Two-electron density-matrix bounds for 1,4-azaborine (C₄H₆BN), (10e, 10o)

The model geometry is planar C2v, with these bond lengths in Å: B–C1, B–C4 1.52; C1–C2, C3–C4 1.35; C2–N, C3–N 1.36; B–H1 1.17; C1–H2, C4–H6 1.08; C2–H3, C3–H5 1.08; N–H4 1.01. Angles: C4–B–C1 113°, C2–C1–B 120°, H2–C1–B 124°, H3–C2–C1 124°. H is the Coulomb Hamiltonian of 10 electrons in the 10 natural orbitals of a ¹A₁ CASSCF/6-31G solution, with 16 inner orbitals (10 a₁, 6 b₂) kept full. This finite model is defined by its integrals in double precision, and its lower bounds say nothing about the continuum.

Orbitals (C2v labels; main atomic weights):
1 (a₁): σ(C1–H2, C4–H6); H2/H6 1s 43%, C1/C4 2p 41%
2 (b₂): σ(C1–H2, C4–H6); H2/H6 1s 45%, C1/C4 2p 42%
3 (b₁): π(C–N); N 2p 68%, C2/C3 2p 30%
4 (b₁): π(B–C, C–C); C1/C4 2p 58%, B 2p 20%
5 (a₂): π(C–C); C2/C3 2p 57%, C1/C4 2p 43%
6 (a₂): π*(C–C); C1/C4 2p 57%, C2/C3 2p 43%
7 (b₁): π*(C–C, C–N); C2/C3 2p 58%, N 2p 20%
8 (a₁): σ*(C1–H2, C4–H6); H2/H6 1s 55%, C1/C4 2p 25%
9 (b₂): σ*(C1–H2, C4–H6); H2/H6 1s 53%, C1/C4 2p 30%
10 (b₁): π*(B–C); B 2p 59%, C1/C4 2p 22%, non-valence 18%

The determinant Φ with occupations |2222200000⟩ lies at −234.0101 hartree. E is H's lowest singlet eigenvalue, in millihartree (mEh) from there, and −E will be called the correlation energy. How closely does each positivity condition bound E, and what does it forbid?

Energy bounds are rounded outwards (lower ones down, upper ones up). The gaps and percentages that follow come from the printed numbers, and are rounded down where marked ≥.

⟨H⟩ is linear in the one- and two-electron density matrices (the moments), so its minimum under conditions that every state obeys is a lower bound, here certified in interval arithmetic. The minimizing moments are called the optimum. With annihilators a, occupations n = a†a and their total N, ⟨B†B⟩ ≥ 0 for any linear combination B of monomials aa (D), a†a† (Q) or a†a (G). For aaa (T1) or a†aa (T2), the three-electron terms cancel in ⟨B†B + BB†⟩ ≥ 0. The moments are spin-invariant, and obey the sum rules ⟨X(N − 10)⟩ = ⟨XS_z⟩ = 0 for X = 1 or a†a. So the 10 electrons form 15 singlet and 30 triplet pairs, as do the 10 holes. The 722 distinct moments fill blocks of these sizes.
operators | A₁ | A₂ | B₁ | B₂
D, Q, spin 0 | 19 | 12 | 12 | 12
D, Q, spin 1 | 9 | 12 | 12 | 12
G, spin 0 | 28 | 24 | 24 | 24
G, spin 1 | 28 | 24 | 24 | 24
T1, spin 1/2 | 82 | 82 | 84 | 82
T1, spin 3/2 | 32 | 32 | 24 | 32
T2, spin 1/2 | 248 | 248 | 256 | 248
T2, spin 3/2 | 114 | 114 | 108 | 114

H couples Φ by V = 99 mEh to a function with occupations |2221111000⟩ that lies Δ = 836 above it, so those two alone reach about Δ/2 − √(V² + Δ²/4) = −12. Full CI (4,956 ¹A₁ functions) gives a state Ψ with the leading weights |2222200000⟩ 0.910, |2221111000⟩ 0.017, |2222020000⟩ 0.012, |2220220000⟩ 0.0077, |1122200110⟩ 0.0073, |2212111000⟩ 0.0061 and occupations 1.981, 1.981, 1.977, 1.944, 1.931, 0.075, 0.058, 0.019, 0.019, 0.014. Ψ proves E ≤ −97.388 and is numerically exact, so a lower bound's gap to that is its own slack. Among cheaper upper bounds, CISD (99 functions) gives −91.3, CISDT (527 functions) gives −92.0 and CISDTQ (1,699 functions) gives −97.243.

In the ladder, Pauli caps each spin orbital at one electron. An eigenvalue is the least value of a condition's mean square over B with coefficients of norm 1, and the last column has those below −10⁻⁵ of the next two conditions, at each optimum.
conditions | E ≥ | gap | gap over −E | seconds | eigenvalues
D | −7203 | 7105.612 | 7296% | 0.3 | Q −4.0, G −20
D+Pauli | −4527 | 4429.612 | 4548% | 0.2 | Q −1.0, G −6.7
DQ | −1564 | 1466.612 | 1506% | 0.3 | G −4.0, T1 −0.50
DG | −120.8 | 23.412 | 24% | 0.4 | Q −0.042, T1 −0.043
DQG | −109.94 | 12.552 | 13% | 0.5 | T1 −0.0095, T2 −0.016
DQG+T1 | −101.17 | 3.782 | 3.9% | 1.3 | T2 −0.0038
DQG+T2 | −97.777 | 0.389 | 0.40% | 9.8 | T1 −0.00010
DQG+T1+T2 | −97.768 | 0.380 | 0.39% | 13 | –

D alone lets orbital 1 [σ(C1–H2, C4–H6)] hold 4.92 electrons, and Pauli closes 38% of the D gap.

The D+Pauli optimum violates Q, for example on orbital 1 [σ(C1–H2, C4–H6)]. For B = a†₁↑a†₁↓, B†B = (1−n₁↑)(1−n₁↓) = 1 − n₁↑ − n₁↓ + n₁↑n₁↓ has the mean 0.004 in Ψ, but −0.986 in that optimum. In all, Q closes 67% of the D+Pauli gap. Imposing this inequality alone gives E ≥ −4512, or 0.5% of the gain from Q.

The DQ optimum violates G, for example on orbitals 5 [π(C–C)] and 9 [σ*(C1–H2, C4–H6)]. For B = a†₅↑a₉↑, B†B = (1−n₅↑)n₉↑ = n₉↑ − n₅↑n₉↑ has the mean 0.001 in Ψ, but −1.487 in that optimum. In all, G closes 99.1% of the DQ gap. Imposing this inequality alone gains next to nothing. All of G on these 2 orbitals gains next to nothing.

The DG optimum violates Q, for example on orbitals 3 [π(C–N)] and 7 [π*(C–C, C–N)]. For B = a†₃↑a†₇↓, B†B = (1−n₃↑)(1−n₇↓) = 1 − n₃↑ − n₇↓ + n₃↑n₇↓ has the mean 0.002 in Ψ, but −0.007 in that optimum. In all, Q closes 46% of the DG gap. Imposing this inequality alone gives E ≥ −120.1, or 6.4% of the gain from Q. All of Q on these 2 orbitals gives E ≥ −119.6, or 11% of that gain.

The DQG optimum violates T1, for example on orbitals 3 [π(C–N)], 4 [π(B–C, C–C)], 5 [π(C–C)], 6 [π*(C–C)] and 7 [π*(C–C, C–N)]. Take B₁ = a₆↑a₄↑a₃↑ and B₂ = a₇↑a₅↑a₃↑ (braces are anticommutators).
rounded mean of | Ψ | DQG
{B₁†, B₁} = n₃↑n₄↑n₆↑ + (1−n₃↑)(1−n₄↑)(1−n₆↑) = 1 − n₃↑ − n₄↑ − n₆↑ + n₃↑n₄↑ + n₃↑n₆↑ + n₄↑n₆↑ | 0.0196 | 0.0197
{B₂†, B₂} = n₃↑n₅↑n₇↑ + (1−n₃↑)(1−n₅↑)(1−n₇↑) | 0.0104 | 0.0037
{B₁†, B₂} = [n₃↑ + (1−n₃↑)]a†₄↑a†₆↑a₇↑a₅↑ = a†₄↑a†₆↑a₇↑a₅↑ | −0.0123 | −0.0125
In the last column the cross term's size exceeds the Cauchy–Schwarz limit √(0.0197×0.0037) = 0.0085. For B = B₁ + 2B₂, ⟨B†B + BB†⟩ = 0.0197 + 4×0.0037 − 4×0.0125 = −0.0155, against 0.0120 in Ψ. In all, T1 closes 70% of the DQG gap. Imposing this 2×2 block alone gives E ≥ −109.74, or 2.3% of the gain from T1. All of T1 on these 5 orbitals gives E ≥ −106.97, or 34% of that gain.

The DQG optimum violates T2, for example on orbitals 3 [π(C–N)], 4 [π(B–C, C–C)], 6 [π*(C–C)] and 7 [π*(C–C, C–N)]. Take B₁ = a†₇↓a₆↑a₃↑, B₂ = a†₆↓a₇↑a₄↑ and B₃ = a†₆↓a₇↑a₃↑, with {B₁†, B₂} = 0.
rounded mean of | Ψ | DQG
{B₁†, B₁} = n₃↑n₆↑(1−n₇↓) + (1−n₃↑)(1−n₆↑)n₇↓ = n₇↓ + n₃↑n₆↑ − n₃↑n₇↓ − n₆↑n₇↓ | 0.0319 | 0.0309
{B₂†, B₂} = n₄↑(1−n₆↓)n₇↑ + (1−n₄↑)n₆↓(1−n₇↑) | 0.0213 | 0.0156
{B₃†, B₃} = n₃↑(1−n₆↓)n₇↑ + (1−n₃↑)n₆↓(1−n₇↑) | 0.0118 | 0.0052
{B₁†, B₃} = −[n₃↑ + (1−n₃↑)]a†₆↑a†₆↓a₇↓a₇↑ = −a†₆↑a†₆↓a₇↓a₇↑ | −0.0134 | −0.0145
{B₂†, B₃} = [(1−n₆↓)n₇↑ − n₆↓(1−n₇↑)]a†₄↑a₃↑ = −(n₆↓ − n₇↑)a†₄↑a₃↑ | 0.0059 | 0.0087
For B = B₁ − B₂ + 2B₃, the last column gives ⟨B†B + BB†⟩ = 0.0309 + 0.0156 + 4×0.0052 − 4×0.0145 − 4×0.0087 = −0.0255, against 0.0232 in Ψ. In all, T2 closes 97% of the DQG gap. Imposing this 3×3 block alone gives E ≥ −109.67, or 2.2% of the gain from T2. All of T2 on these 4 orbitals gives E ≥ −109.28, or 5.4% of that gain.

The DQG+T1 optimum violates T2, for example on orbitals 3 [π(C–N)], 4 [π(B–C, C–C)] and 6 [π*(C–C)]. Take B₁ = a†₄↓a₆↑a₃↑ and B₂ = a†₃↓a₆↑a₃↑.
rounded mean of | Ψ | DQG+T1
{B₁†, B₁} = n₃↑(1−n₄↓)n₆↑ + (1−n₃↑)n₄↓(1−n₆↑) = n₄↓ − n₃↑n₄↓ + n₃↑n₆↑ − n₄↓n₆↑ | 0.02122 | 0.02200
{B₂†, B₂} = n₃↑(1−n₃↓)n₆↑ + (1−n₃↑)n₃↓(1−n₆↑) | 0.00258 | 0.00130
{B₁†, B₂} = −[n₃↑n₆↑ − (1−n₃↑)(1−n₆↑)]a†₃↓a₄↓ = (1 − n₃↑ − n₆↑)a†₃↓a₄↓ | 0.00551 | 0.00557
In the last column the cross term's size exceeds the Cauchy–Schwarz limit √(0.02200×0.00130) = 0.00535. For B = B₁ − 4B₂, ⟨B†B + BB†⟩ = 0.02200 + 16×0.00130 − 8×0.00557 = −0.00176, against 0.01842 in Ψ. In all, T2 closes 90% of the DQG+T1 gap. Imposing this 2×2 block alone gains next to nothing. All of T2 on these 3 orbitals gains next to nothing.

The optima's moments, here and above, are uncertified. In this selection, n with no arrow counts both spins, and S is an orbital's spin.
rounded mean of | Ψ | DQG+T1+T2 | DQG+T1 | DQG | DQ
n₁ | 1.981 | 1.981 | 1.979 | 1.979 | 1.000
n₂ | 1.981 | 1.980 | 1.978 | 1.979 | 1.000
n₃ | 1.977 | 1.977 | 1.976 | 1.967 | 1.000
n₄ | 1.944 | 1.943 | 1.940 | 1.937 | 1.000
n₅ | 1.931 | 1.931 | 1.928 | 1.923 | 1.000
n₆ | 0.075 | 0.076 | 0.081 | 0.087 | 1.000
n₇ | 0.058 | 0.059 | 0.062 | 0.063 | 1.000
n₈, n₉ | 0.019 | 0.019 | 0.020 | 0.021 | 1.000
n₁₀ | 0.014 | 0.015 | 0.016 | 0.024 | 1.000
a†₆↑a†₆↓a₅↓a₅↑ | −0.108 | −0.109 | −0.106 | −0.114 | −0.012
a†₆↑a†₆↓a₄↓a₄↑ | −0.088 | −0.088 | −0.087 | −0.090 | 0.042
a†₇↑a†₇↓a₅↓a₅↑ | −0.074 | −0.074 | −0.078 | −0.089 | 0.022
S₆·S₇ | −0.013 | −0.013 | −0.012 | −0.008 | 0.000
S₄·S₅ | −0.012 | −0.012 | −0.011 | −0.007 | 0.000

So −97.768 ≤ E ≤ −97.388. CISD provably holds at least 91.3/109.94 ≥ 83.0% of the correlation energy by DQG, and 91.3/97.768 ≥ 93.3% by DQG+T1+T2.